He⁺ in a narrow cone: Temple and Lehmann bounds

In atomic units, H = −½∇² − 2/r acts in the 3D continuum region r < 10, cos θ > √(3/5), with ψ = 0 at r = 10 and ψ = 0 on the cone. Enclose E, the lowest level with the angular factor 5cos³θ − 3cos θ. Levels are counted within that sector.

Bounds, including intermediate ones, are rounded outwards (lower ones down, upper ones up). Gaps and percentages come from the printed numbers.

If E < ρ ≤ E₂, the second level, then (H − E)(H − ρ) ≥ 0. That gives Temple's E ≥ ⟨H⟩ − variance/(ρ − ⟨H⟩) whenever ⟨H⟩ < ρ. Removing the wall at r = 10 lowers every level, to the Coulomb level n = 3 + 2 = 5, so E₂ ≥ −2²/(2·5²) = −0.08000. A share 0.48 of the kinetic energy holds −2/r above its level n = 4, −0.125/0.48. The other 0.52 sees the empty cavity, whose second level exceeds 0.5425, so E₂ ≥ 0.52·0.5425 − 0.125/0.48 ≥ 0.02168. The tangent 2/r ≤ (33/8)/r² + 8/33 turns the empty cavity's Bessel order 7/2 into 2. That function's second positive zero exceeds 8.417, so E₂ ≥ 8.417²/200 − 8/33 ≥ 0.1118. Rounding down, take ρ = 0.11.

The angular factor is an eigenfunction of the angular Laplacian with eigenvalue −12. Put r = 10x and write the radial function as r³ f(x). On 0 < x < 1,
  Hf = [−x f″ − 8f′ − 40f]/(200x).
The measure is x⁸ dx, and f needs f(1) = 0. The first three basis functions are
  f₁ = 1 − x,  Hf₁ = −(4/25)/x + 1/5
  f₂ = x − x²,  Hf₂ = −(1/25)/x − 11/100 + (1/5)x
  f₃ = x² − x³,  Hf₃ = −9/100 − (1/20)x + (1/5)x²
i, j | ⟨fᵢ, fⱼ⟩ | ⟨fᵢ, Hfⱼ⟩ | ⟨Hfᵢ, Hfⱼ⟩
1, 1 | 1/495 | 0 | 4/39375
1, 2 | 1/660 | 1/24750 | 1/8750
2, 2 | 1/858 | 7/99000 | 19/144375
1, 3 | 1/858 | 1/16500 | 31/247500
2, 3 | 1/1092 | 73/858000 | 29/198000
3, 3 | 1/1365 | 29/300300 | 707/4290000

Alone, f₁ has ⟨H⟩ = 0 ≈ 0.0000 and variance 0.05029. Subtracting 0.05029/0.11 ≈ 0.4572 gives E ≥ −0.458.
The 2×2 secular equation 1875ε² − 650ε − 52 = 0 has roots −0.067036 and 0.41371 (rounded up), so E ≤ −0.067036. Lehmann's vector, which maximizes the Temple bound, is near
  f = 5f₁ − 4f₂ = 5 − 9x + 4x²,
  Hf = −(16/25)/x + 36/25 − (4/5)x,
with ⟨H⟩ = −78/1375 ≈ −0.05673 and variance 0.005426. Subtracting 0.005426/0.1667 ≈ 0.03255 gives E ≥ −0.0893.
The 3×3 secular equation 150000ε³ − 182000ε² + 15015ε + 2366 = 0 has roots −0.078353, 0.18130 and 1.1104 (rounded up), so E ≤ −0.078353. Lehmann's vector is near
  f = 13f₁ − 20f₂ + 8f₃ = 13 − 33x + 28x² − 8x³,
  Hf = −(32/25)/x + 102/25 − (22/5)x + (8/5)x²,
with ⟨H⟩ = −1314/18025 ≈ −0.072899 and variance 0.001654. Subtracting 0.001654/0.1829 ≈ 0.009043 gives E ≥ −0.08195.

More polynomials close the gap, which is given relative to Δ = E₂ − E ≈ 0.234:
functions | Ritz upper | Temple with Ritz's vector | Lehmann lower | gap/Δ | seconds
1 | 0.01 | −0.46 | −0.46 | 2.0 | 0.001
2 | −0.067 | −0.140 | −0.088 | 0.090 | 0.002
3 | −0.0783 | −0.0960 | −0.0819 | 0.015 | 0.003
4 | −0.07987 | −0.08223 | −0.08059 | 0.0031 | 0.004
6 | −0.0799998 | −0.0800078 | −0.0800028 | 1.3e-5 | 0.007
8 | −0.0799999999 | −0.0800000058 | −0.0800000020 | 9.0e-9 | 0.009

The lower bound that each floor gives, with three functions (the last is min Hψ/ψ for a polynomial with one node):
floor | ρ | Lehmann
free atom | −0.08 | no bound
shared kinetic energy | 0.02168 | −0.08754
inverse-square tangent | 0.1118 | −0.08175
local energy | 0.153 | −0.08009
At ρ = 0.11, raising the lower bound from −0.0819 to −0.0800000020 closes 53% of the 3-function gap.

The sector's lowest level of H + g/r is concave in g, with slope ⟨1/r⟩. Local-energy bounds put it above −0.06240 at g = 0.1, above −0.09782 at g = −0.1 and below −0.07999 at g = 0. The two chords give 0.1759 ≤ ⟨1/r⟩ ≤ 0.1783.